An electron in an island with two mirror planes and 6 facets

In nm, the crystal is cut out by z ≥ 0, z ≤ 2, x + z ≤ 4 and y + z ≤ 3, with their images under sign changes of x and y. Bound the lowest eigenvalue λ of the continuum −∇² with hard walls, and the confinement energy 38.1λ/m meV for an effective mass of m = 0.04 electron masses.

Bounds are rounded outwards (lower ones down, upper ones up). Gaps, percentages and energies in meV come from the printed bounds.

facet | copies | corners | area | distance from (0, 0, 1) | copies×area/distance
z = 0 | 1 | (−4, −3, 0), (4, −3, 0), (4, 3, 0), (−4, 3, 0) | 48 | 1 | 48
z = 2 | 1 | (−2, −1, 2), (2, −1, 2), (2, 1, 2), (−2, 1, 2) | 8 | 1 | 8
x + z = 4 | 2 | (4, −3, 0), (4, 3, 0), (2, 1, 2), (2, −1, 2) | 8√2 | 3√2/2 | 32/3
y + z = 3 | 2 | (−4, 3, 0), (−2, 1, 2), (2, 1, 2), (4, 3, 0) | 12√2 | √2 | 24

The volume is 16 + 8/3 + 16 + 16 = 152/3, and a ball of that volume has a lower level (Faber–Krahn), so λ ≥ 1.873. A trial state that is constant on scaled copies of the surface gives λ ≤ π²Σ(area/distance)/(3×volume) ≈ π²×90.667/(3×50.667), at most 5.888.

The section at height z has the area S = 48 − 28z + 4z² for 0 ≤ z ≤ 2. By Faber–Krahn in the plane it costs at least V = (2.4048255…)²π/S, so the lowest level of −f″ + Vf is a lower bound. With each slab's least V, integrate −f″ + Vf = 3.23f downwards from f(2) = 0:

down to z | largest S | V ≥ | −f′/f
1.9 | 9.240 | 1.96 | 9.96
1.8 | 10.56 | 1.72 | 4.90
1.7 | 11.96 | 1.51 | 3.17
1.6 | 13.44 | 1.35 | 2.26
1.5 | 15.00 | 1.21 | 1.67
1.4 | 16.64 | 1.09 | 1.25
1.3 | 18.36 | 0.989 | 0.908
1.2 | 20.16 | 0.901 | 0.617
1.1 | 22.04 | 0.824 | 0.352
1 | 24.00 | 0.757 | 0.10
0.9 | 26.04 | 0.697 | −0.154
0.8 | 28.16 | 0.645 | −0.422
0.7 | 30.36 | 0.598 | −0.718
0.6 | 32.64 | 0.556 | −1.06
0.5 | 35.00 | 0.519 | −1.50
0.4 | 37.44 | 0.485 | −2.09
0.3 | 39.96 | 0.454 | −3.01
0.2 | 42.56 | 0.426 | −4.73
0.1 | 45.24 | 0.401 | −9.59
0 | 48.00 | 0.378 | −312

With no node, λ ≥ 3.23. Among states even under x → −x and y → −y, Liu's Crouzeix–Raviart bound (11987 faces) puts the first two levels above 3.18 and 4.94. Given the second, Lehmann–Goerisch turns each Ritz upper bound into a lower one, here with polynomials on 94 tetrahedra:

degree | functions | lower | upper | gap/upper | time
2 | 106 | 3.42 | 3.73 | 8.3% | 30 ms
3 | 376 | 3.631 | 3.644 | 0.36% | 60 ms
4 | 916 | 3.6396 | 3.6410 | 0.038% | 0.1 s
6 | 3182 | 3.64050 | 3.64069 | 0.0052% | 0.7 s

With 3.64050 ≤ λ ≤ 3.64069, the energy is 3467.57 to 3467.76 meV, of which Faber–Krahn proves 51% and the slices 89%. The lowest level that is odd under x → −x lies in [4.6086, 4.6113], by the same method, so it is 921.9 to 924.7 meV higher. The lowest level that is odd under y → −y lies in [5.913, 5.925], by the same method, so it is 2164 to 2176 meV higher.